Lehmann's bounds on three ¹A₁ levels of BH₃⁶⁺ (T shape, R = 1.25 bohr)

Two electrons move in the continuum around fixed nuclei: H(1), H(2) and H(3) are each a distance R from B, with H(1) and H(2) opposite and H(3) at right angles to them, where R = 1.25. In atomic units Ĥ = h₁ + h₂ + 1/r₁₂, with h = −∇²/2 − 5/r_B − 1/r_H(1) − 1/r_H(2) − 1/r_H(3). Energies omit the nuclear repulsion, 3·5/1.25 + 2·1/1.768 + 1/2.5 ≈ 13.531. The point group is C2v, with B at (0, 0, −0.16), H(1) at (0, 1.25, −0.16), H(2) at (0, −1.25, −0.16) and H(3) at (0, 0, 1.09). In the sector ¹A₁ (totally symmetric), the levels are E₀ ≤ E₁ ≤ …, with each multiplet counted once. Enclose the lowest few together.

Energy bounds are rounded outwards (lower ones and ρ down, upper ones up), and certified gaps are rounded up. Heights above E₀ and their percentages come from the printed bounds.

The states of h below −1.52 are counted by the eigenvalues above 1 of its Birman–Schwinger kernel. Expanding that in 2024 Sturmians, with a bound on the rest, shows that eigenvalue number 31 is at most 0.946, so there are only 30: 13×a₁ + 7×b₂ + 7×b₁ + 3×a₂. Gaussian orbitals |i⟩ approximate those, and 3×b₂ + 6×a₁ + 3×b₁ + a₂ more allow for correlation. Bounds on their residuals prove h ≥ Σ eᵢ|i⟩⟨i| − 1.52(1 − P), where P projects on all 43. These are the main ones used below, with their radius about the centre of charge, their mean inverse distance from each kind of centre (which shows where they sit) and their e:

orbital | √⟨r²⟩ | ⟨1/r_B⟩ | ⟨1/r_H(1)⟩ | ⟨1/r_H(3)⟩ | e
1a₁ | 0.378 | 5.00 | 0.80 | 0.80 | −14.908
2a₁ | 1.02 | 1.31 | 0.73 | 1.34 | −5.787
3a₁ | 1.2 | 1.31 | 0.84 | 0.59 | −5.204
4a₁ | 1.5 | 0.83 | 0.86 | 0.91 | −3.700
5a₁ | 1.7 | 0.82 | 0.60 | 0.86 | −3.199
6a₁ | 2.0 | 0.69 | 0.51 | 0.64 | −2.908
7a₁ | 2.3 | 0.69 | 0.50 | 0.38 | −2.656

Without repulsion a configuration has its bare energy, the sum of its e. A state with an electron outside P is only known to lie above −14.908 − 1.52 = −16.428, a ceiling on every bound from these orbitals. Bazley's projection restores part of the repulsion: by Cauchy–Schwarz, 1/r₁₂ is at least the operator that is (Q r₁₂ Q)⁻¹ on a set Q of configurations and 0 elsewhere, so that replacement lowers every level.

Alone in Q, a configuration is lifted by 1/⟨r₁₂⟩, which is less than its true ⟨1/r₁₂⟩, while the others stay at their bare energies. The lowest few are:

sector | configuration | bare | ⟨r₁₂⟩ | bare + 1/⟨r₁₂⟩ | ⟨1/r₁₂⟩
¹A₁ | (1a₁)² | −14.908 − 14.908 = −29.816 | 0.4376 | −27.53 | 3.13
¹A₁ | 1a₁ 2a₁ | −14.908 − 5.787 = −20.695 | 1.053 | −19.75 | 1.29
¹A₁ | 1a₁ 3a₁ | −14.908 − 5.204 = −20.112 | 1.073 | −19.18 | 1.28
¹A₁ | 1a₁ 4a₁ | −14.908 − 3.700 = −18.608 | 1.444 | −17.92 | 0.837
¹A₁ | 1a₁ 5a₁ | −14.908 − 3.199 = −18.107 | 1.609 | −17.49 | 0.815
¹A₁ | 1a₁ 6a₁ | −14.908 − 2.908 = −17.816 | 1.944 | −17.30 | 0.684
¹A₁ | 1a₁ 7a₁ | −14.908 − 2.656 = −17.564 | 2.143 | −17.10 | 0.669

That projection supplies a ρ ≤ Eₙ. Take the lowest n Ritz functions ψ of K correlated Gaussians, with upper bounds λ and residuals r = (Ĥ − λ)ψ. If their matrix of (Ĥ − x)(Ĥ − ρ) has k negative eigenvalues, then at least k levels lie between x and ρ, so Eₙ₋ₖ > x. That is Lehmann's bound. Even with half its kinetic energy, h is certified to stay above −30. So with T the electrons' kinetic energy and any s > 0, Ĥ + c ≥ (T + s)/2 for c = 60 + s/2. Dividing the product by Ĥ + c gives a weighted bound, in which (ρ + c)μ takes the place of ‖r‖² when x is near λ, for a certified μ ≥ 2⟨r|(T + s)⁻¹|r⟩. For comparison, "one by one" estimates the gap from applying that to single functions from the top down, each taking as its ρ the better of the result for the level above and Bazley's bound on it.

¹A₁ has 19·20/2 (a₁⊗a₁) + 10·11/2 (b₂⊗b₂) + 10·11/2 (b₁⊗b₁) + 4·5/2 (a₂⊗a₂) = 310 configurations. With Q made from the lowest orbitals:

orbitals | size of Q | E₀ ≥ | E₁ ≥ | E₂ ≥ | E₃ ≥
1 | 1 | −27.531 | −20.695 | −20.112 | −18.608
2 | 3 | −27.492 | −20.112 | −19.722 | −18.608
3 | 4 | −27.490 | −20.112 | −19.719 | −18.608
4 | 5 | −27.487 | −20.112 | −19.718 | −18.608
6 | 12 | −27.448 | −19.714 | −19.135 | −18.107
9 | 20 | −27.439 | −19.692 | −19.133 | −17.894
13 | 34 | −27.428 | −19.664 | −19.131 | −17.893
30 | 153 | −27.401 | −19.648 | −19.078 | −17.869
36 | 223 | −27.380 | −19.626 | −19.049 | −17.833
43 | 310 | −27.103 | −19.553 | −18.980 | −17.823

Take n = 3, ρ = −17.823, s = 20 and c = 70. In brackets is each Ritz value's gap to its weighted lower bound, with both rounded outwards:

K | λ₀ | λ₁ | λ₂ | seconds
6 | −26.363 (23.077) | −18.895 (23.619) | −18.405 (13.059) | 0.5
12 | −26.773 (2.686) | −19.308 (8.324) | −18.777 (7.982) | 1.0
24 | −26.823 (0.185) | −19.459 (2.221) | −18.895 (2.376) | 2.2
48 | −26.834 (0.021) | −19.492 (0.380) | −18.929 (0.496) | 6.3
96 | −26.8360 (0.0040) | −19.498 (0.040) | −18.934 (0.065) | 18
192 | −26.83625 (0.00048) | −19.4989 (0.0054) | −18.9350 (0.0074) | 63

At K = 192, the certified gaps compare with the estimates from the matrix's diagonal alone:

level | ‖r‖²/(ρ − λ) | unweighted gap | μ(ρ + c)/(ρ − λ) | weighted gap | one by one
E₀ | 7.16/9.01325 ≈ 0.79 | 0.84 | 8.06×10⁻⁵·52.177/9.01325 ≈ 0.00047 | 0.00048 | 0.00056
E₁ | 6.23/1.6759 ≈ 3.7 | 5.1 | 0.000170·52.177/1.6759 ≈ 0.0053 | 0.0054 | 0.016
E₂ | 6.00/1.1120 ≈ 5.4 | 4.1 | 0.000156·52.177/1.1120 ≈ 0.0073 | 0.0074 | 0.0073

level | leading configurations (uncertified) | best enclosure | height above E₀
E₀ | (1a₁)² 98% | [−26.83673, −26.83625] | —
E₁ | 1a₁ 2a₁ 96% | [−19.5043, −19.4989] | [7.33195, 7.33783] (±0.040%)
E₂ | 1a₁ 3a₁ 95% | [−18.9424, −18.9350] | [7.89385, 7.90173] (±0.050%)